A sum of squares for the XY model on an infinite two-leg ladder

Each site has a spin ½ with Pauli matrices X, Y, Z, and a string is a product of these. H is the sum of h over all shifts of the site numbers by multiples of 2. Enclose the ground-state energy per cell, e₀, for
  (a) h = −X₁X₂ − X₁X₃ − X₂X₄ − Y₁Y₂ + 2Y₁Y₃ + 2Y₂Y₄
  (b) h = X₁X₂ + 2X₁X₃ + 2X₂X₄ + 3Y₁Y₂ + 2Y₁Y₃ + 3Y₂Y₄

Bounds are rounded outwards (lower ones down, upper ones up). Unless stated otherwise, percentages come from the rounded numbers as printed.

(a) Giving each term its own lowest eigenvalue, e₀ ≥ −8. The aim is to write the energy as a constant plus squares A†A, whose means cannot be negative. H is unchanged by shifts. Average the ground state over them, and write ≃ between operators that then have equal means. In A†A, two strings with real coefficients leave a cross term only if they commute, and a relative factor i reverses that. Take
  A₁ = 3 − X₁X₂ + 3Y₂Y₄
    A₁² = 19 − 6X₁X₂ + 18Y₂Y₄
  A₂ = 10 − 3X₂X₄ − 4Y₃Y₄ + 5Y₄Y₆ − X₁X₄
    A₂² = 151 − 60X₂X₄ − 80Y₃Y₄ + 100Y₄Y₆ − 20X₁X₄ + 6X₁X₂ − 40Y₃Y₆ ≃ 151 − 60X₂X₄ − 80Y₁Y₂ + 100Y₂Y₄ − 20X₁X₄ + 6X₁X₂ − 40Y₁Y₄
  A₃ = 6Y₃ + 4Y₅ + Y₆ + 2iX₁Z₃ + 2iZ₃X₄
    A₃†A₃ = 61 + 48Y₃Y₅ + 12Y₃Y₆ − 24X₁X₃ − 24X₃X₄ + 8Y₅Y₆ + 8X₁X₄ ≃ 61 + 48Y₁Y₃ + 12Y₁Y₄ − 24X₁X₃ − 24X₁X₂ + 8Y₁Y₂ + 8X₁X₄
Let W = 2A₁² + 2A₂² + 5A₃†A₃, and compare it with the energy term by term:
operator | coefficient in W | in 120h
X₁X₂ | 2·(−6) + 2·6 + 5·(−24) = −120 | −120
X₁X₃ | 5·(−24) = −120 | −120
X₂X₄ | 2·(−60) = −120 | −120
Y₁Y₂ | 2·(−80) + 5·8 = −120 | −120
Y₁Y₃ | 5·48 = 240 | 240
Y₂Y₄ | 2·18 + 2·100 = 236 | 240
X₁X₄ | 2·(−20) + 5·8 = 0 | 0
Y₁Y₄ | 2·(−40) + 5·12 = −20 | 0
1 | 2·19 + 2·151 + 5·61 = 645 | 0
So 120h ≃ W − 645 + 4Y₂Y₄ + 20Y₁Y₄. As ⟨W⟩ ≥ 0 and no string's mean exceeds 1 in size, e₀ ≥ (−645 − 4 − 20)/120 = −5.575.

For an upper bound, take these blocks side by side (unnormalized, with Z = 1 on ↑), repeated every four sites:
  6|↑↑⟩ − 5i|↑↓⟩ + 5i|↓↑⟩ + 6|↓↓⟩ on sites 2 and 4, with ⟨X₂⟩ = ⟨X₄⟩ = 0, ⟨Y₂⟩ = 60/61, ⟨Y₄⟩ = −60/61, ⟨X₂X₄⟩ = 11/61, ⟨Y₂Y₄⟩ = −1
  6|↑↑⟩ + 5i|↑↓⟩ − 5i|↓↑⟩ + 6|↓↓⟩ on sites 3 and 5, with ⟨X₃⟩ = ⟨X₅⟩ = 0, ⟨Y₃⟩ = −60/61, ⟨Y₅⟩ = 60/61, ⟨X₃X₅⟩ = 11/61, ⟨Y₃Y₅⟩ = −1
A term's mean is the product of its parts' means in the blocks. The terms of h and of its shift by 2 give e₀ ≤ [−11/61 − (60/61)·(60/61) + 2·(60/61)·(−60/61) + 2·(−1) − 11/61 − (−60/61)·(−60/61) + 2·(−1) + 2·(−60/61)·(60/61)]/2 ≤ −5.0827.

Hence −5.575 ≤ e₀ ≤ −5.0827, a gap of 9.7% of the trial energy's depth below the spectrum's mean (at 0). A ring of 12 sites gives −5.245 (uncertified). Of the unrounded lower bound's slack in that ring, in shares rounded to add up, the squares in turn hold 5%, 34%, 56%, and the leftover terms 5%.

(b) Term by term, e₀ ≥ −13. Average as before. Take
  A₁ = 3X₁X₃ + 2Y₂Y₄ − 4Y₃Y₄ + 4iX₁Z₃Y₄
    A₁†A₁ = 45 + 12X₁Y₂X₃Y₄ + 24Y₃Y₄ − 16Y₂Y₃ + 32X₁X₃ ≃ 45 + 12X₁Y₂X₃Y₄ + 24Y₁Y₂ − 16Y₂Y₃ + 32X₁X₃
  A₂ = 10 + 4Y₁Y₃ + 3X₃X₄ + 4X₃X₅ − 6Y₂Y₃
    A₂² = 177 + 80Y₁Y₃ + 60X₃X₄ + 80X₃X₅ − 120Y₂Y₃ − 48Y₁Y₂ + 24X₄X₅ ≃ 177 + 80Y₁Y₃ + 60X₁X₂ + 80X₁X₃ − 120Y₂Y₃ − 48Y₁Y₂ + 24X₂X₃
  A₃ = 11 + 4Y₂Y₄ + 8X₄X₆ + 8Y₃Y₄ + 4iY₂Z₄X₆ + 4Y₂Y₃
    A₃†A₃ = 297 + 216Y₂Y₄ + 144X₄X₆ + 208Y₃Y₄ + 152Y₂Y₃ ≃ 297 + 216Y₂Y₄ + 144X₂X₄ + 208Y₁Y₂ + 152Y₂Y₃
  A₄ = 2X₁X₂ − 6X₁X₃ + 2Y₂Y₄ − 5iX₁Z₃Y₅ − X₁X₄
    A₄†A₄ = 70 − 24X₂X₃ − 4X₂X₄ − 24X₁Y₂X₃Y₄ + 60Y₃Y₅ + 12X₃X₄ ≃ 70 − 24X₂X₃ − 4X₂X₄ − 24X₁Y₂X₃Y₄ + 60Y₁Y₃ + 12X₁X₂
Let W = 2A₁†A₁ + A₂² + A₃†A₃ + A₄†A₄:
operator | in W | in 72h
X₁X₂ | 60 + 12 = 72 | 72
X₁X₃ | 2·32 + 80 = 144 | 144
X₂X₄ | 144 − 4 = 140 | 144
Y₁Y₂ | 2·24 − 48 + 208 = 208 | 216
Y₁Y₃ | 80 + 60 = 140 | 144
Y₂Y₄ | 216 | 216
X₁Y₂X₃Y₄ | 2·12 − 24 = 0 | 0
Y₂Y₃ | 2·(−16) − 120 + 152 = 0 | 0
X₂X₃ | 24 − 24 = 0 | 0
1 | 2·45 + 177 + 297 + 70 = 634 | 0
So 72h ≃ W − 634 + 4X₂X₄ + 8Y₁Y₂ + 4Y₁Y₃. Thus e₀ ≥ (−634 − 4 − 8 − 4)/72 = −325/36 ≥ −9.0278.

For an upper bound, take these blocks side by side, repeated every four sites:
  −4i|↑↑⟩ − 5|↑↓⟩ + 5|↓↑⟩ − 4i|↓↓⟩ on sites 3 and 5, with ⟨X₃⟩ = ⟨X₅⟩ = 0, ⟨Y₃⟩ = 40/41, ⟨Y₅⟩ = −40/41, ⟨X₃X₅⟩ = −9/41, ⟨Y₃Y₅⟩ = −1
  5i|↑↑⟩ − 6|↑↓⟩ + 6|↓↑⟩ + 5i|↓↓⟩ on sites 4 and 6, with ⟨X₄⟩ = ⟨X₆⟩ = 0, ⟨Y₄⟩ = −60/61, ⟨Y₆⟩ = 60/61, ⟨X₄X₆⟩ = −11/61, ⟨Y₄Y₆⟩ = −1
The terms of h and of its shift by 2 give e₀ ≤ [3·(−40/41)·(60/61) + 2·(−40/41)·(40/41) + 3·(60/61)·(−60/61) + 2·(−9/41) + 2·(−11/61) + 3·(40/41)·(−60/61) + 2·(−1) + 3·(−1)]/2 ≤ −8.1817.

Hence −9.0278 ≤ e₀ ≤ −8.1817, a gap of 10% of the trial energy's depth below the spectrum's mean (at 0). A ring of 12 sites gives −8.443. The squares hold 17%, 31%, 26%, 16%, and the leftover terms 10%.